Quantum Max Cut on a fan of 4 triangles

On 6 qubits, hᵢⱼ = (1 − SWAPᵢⱼ)/2 projects on a singlet. Bound the top eigenvalue λ of Σ hᵢⱼ over the 9 edges 1–2, 1–6, 2–3, 2–6, 3–4, 3–6, 4–5, 4–6, 5–6.

Bounds are rounded outwards (lower ones down, upper ones up). Percentages come from the printed bounds, and the share of λ that the matching achieves is rounded down.

Any state's score bounds λ from below. A maximum cut, {1,3,5} | {2,4,6}, misses 2–6, 4–6, and scores 7/2 as a product state. Singlets on the matching 1–6, 2–3, 4–5 leave 1/4 on the other edges, and score 3 + 6/4 = 4.5.

From above, a star of d edges has Σh ≤ (d+1)/2, so the positive parts of 2⟨h⟩ − 1 form a fractional matching. Its dual, yᵢ + yⱼ ≥ 1 with y = 1/2 on every vertex, gives λ ≤ (9 + 3)/2 = 6.

Squares of Hermitian operators are nonnegative, and expand by h² = h and {hᵢⱼ, hᵢₖ} = (hᵢⱼ + hᵢₖ − hⱼₖ)/2. Images are under (1 5)(2 4).
  (2 − (h₂₃ + h₃₄ + h₃₆))² = 4 − 2(h₂₃ + h₃₄ + h₃₆) − 0.5(h₂₄ + h₂₆ + h₄₆), weight 3
  (3 − 2(h₁₂ + h₁₆ + h₂₆))² = 9 − 6(h₁₂ + h₁₆ + h₂₆), weight 1, 2 images
The weighted sum is ≥ 0, with constant 3×4 + 2×9 = 30. Dropping non-edges, each coefficient of −h should reach 6:
  1–2, 4–5: 6
  1–6, 5–6: 6
  2–3, 3–4: 3×2 = 6
  2–6, 4–6: 3×0.5 + 6 = 7.5
  3–6: 3×2 = 6
So λ ≤ 30/6 = 5.

Diagonalization certifies 4.92788 ≤ λ ≤ 4.92789. Measured from the lower end, the stars are 22% off and these squares 1.5%. At level k of a hierarchy, a semidefinite program finds the best sum of squares of degree-k polynomials in Paulis or swaps:
  Pauli level 1 (9 moments): λ ≤ 6.0872, 24% off
  swap level 1 (34 moments): λ ≤ 4.9292, 0.027% off
  Pauli level 2 (34 moments): λ ≤ 4.92789, <0.001% off
  swap level 2 (43 moments, 0.1 s): λ ≤ 4.92789, <0.001% off

Total spin 3 scores 0. For each lower total spin S, the top eigenvalue, and its bound from swap level 1 with ⟨hS²⟩ = S(S+1)⟨h⟩ imposed:
  S = 2, irrep [5,1], dimension 6 − 1 = 5: 3; bound 3.001
  S = 1, irrep [4,2], dimension 15 − 6 = 9: x/2 ≈ 4.309, where x² − 15x + 55 = 0; bound 4.310
  S = 0, irrep [3,3], dimension 20 − 15 = 5: x/2 ≈ 4.928, where x³ − 22x² + 155x − 348 = 0; bound 4.928
Only S = 0 has a bound reaching λ.

By the printed squares alone, the matching achieves 4.5/5 ≥ 90.0% of λ.